First stop band for sound in a laminate of three layers

Longitudinal waves cross an infinite laminate of period 1, obeying −(p u′)′ = λ w u with λ = (2πν)². Its layers have thicknesses d = 0.1, 0.5 and 0.4, moduli p = 2, 20 and 1, and densities w = 1.5, 1 and 3. Bound the frequencies ν₁ and ν₂ at the edges of the first gap.

Bounds are rounded outwards (lower ones down, upper ones up). Percentages come from the printed numbers, and those after “at least” are rounded down.

The edges are the two lowest antiperiodic eigenvalues λⱼ = 1/xⱼ, and by Hadamard's theorem the period's transfer matrix has (2 + tr T)/4 = Π(1 − λxⱼ). A layer with r = d/p, m = wd and φ² = λrm multiplies (u, pu′) by [[cos φ, r sin φ/φ], [−λm sin φ/φ, cos φ]]. The running product T is a power series with exact rational coefficients, shown here cut short and rounded:

through layer | r | m | T₁₁ | T₁₂ | T₂₁ | T₂₂
1 | 0.05 | 0.15 | 1 − 0.00375λ + 2.3438×10⁻⁶λ² | 0.05 − 0.0000625λ | −0.15λ + 0.0001875λ² | 1 − 0.00375λ + 2.3438×10⁻⁶λ²
2 | 0.025 | 0.5 | 1 − 0.01375λ + 4.4792×10⁻⁵λ² | 0.075 − 0.00052083λ | −0.65λ + 0.0040417λ² | 1 − 0.035λ + 0.00011563λ²
3 | 0.4 | 1.2 | 1 − 0.51375λ + 0.035361λ² | 0.475 − 0.064521λ | −1.85λ + 0.27254λ² | 1 − 0.365λ + 0.025941λ²

The full, unrounded product has
(2 + tr T)/4 ≈ 1 − 0.2196875 λ + 0.01532552 λ² − 0.0004174136 λ³ + 6.013195×10⁻⁶ λ⁴ − 5.352806×10⁻⁸ λ⁵ + …

The xⱼ are the Green's operator's eigenvalues, all positive, and Newton's identities give its traces sₙ = Σ xⱼⁿ:
s₁ = Σr Σm/4 = 0.475×1.85/4 = 0.2196875
s₂ ≈ 0.2196875 s₁ − 0.01532552 × 2 ≈ 0.01761156
s₃ ≈ 0.2196875 s₂ − 0.01532552 s₁ + 0.0004174136 × 3 ≈ 0.001754455
s₄ ≈ 0.2196875 s₃ − 0.01532552 s₂ + 0.0004174136 s₁ − 6.013195×10⁻⁶ × 4 ≈ 0.0001831733
s₅ ≈ 0.2196875 s₄ − 0.01532552 s₃ + 0.0004174136 s₂ − 6.013195×10⁻⁶ s₁ + 5.352806×10⁻⁸ × 5 ≈ 1.965087×10⁻⁵

Since x₁ ≤ s₁, ν₁ ≥ 0.339 (Lyapunov, Krein). The ratio sₙ/sₙ₋₁ bounds x₁ from below, being a weighted mean of the xⱼ. Likewise the roots of (s₃ − xs₂)(s₅ − xs₄) = (s₄ − xs₃)² are Ritz values, and bound x₁ and x₂ from below. From these s₂ to s₅, x² − 0.167144x + 0.00625010 ≈ 0, so x₁ ≥ 0.11066 and x₂ ≥ 0.0564. Each leaves less of s₅ for the other: x₁⁵ + x₂⁵ ≤ s₅, with x₂ ≤ x₁, gives x₁ ≤ 0.11380 and x₂ ≤ 0.0789. The exact traces confirm all four. Without rounding, in terms of ν = 1/(2π√x), and ending at other traces, against a true gap of about 0.13308 (uncertified, from the roots of 2 + tr T):

last trace | ν₁ | ν₂ | share of the gap proved
1 | ≥ 0.339 | ≥ 0.480 | none
2 | [0.436, 0.563] | ≥ 0.519 | none
3 | [0.458, 0.505] | ≥ 0.526 | 15.8%
4 | [0.466, 0.490] | [0.537, 1.167] | 35.3%
5 | [0.4718, 0.4785] | [0.566, 0.670] | 65.7%
6 | [0.47394, 0.47472] | [0.596, 0.616] | 91.1%
7 | [0.474211, 0.474282] | [0.6056, 0.6085] | 98.7%
8 | [0.4742363, 0.4742428] | [0.60705, 0.60749] | 99.8%
9 | [0.4742386, 0.4742393] | [0.607279, 0.607345] | 99.97%

Nine traces take 33 ms and forbid 0.4742393 < ν < 0.607279, a band 25% as wide as its central frequency. By their upper bounds, the two edges supply at least 51% and 31% of s₁, and 81% and 18% of s₃. The travel time is Σ√(rm) ≈ 0.0866 + 0.112 + 0.693, so Bragg's condition gives ν ≈ 0.561, inside the gap.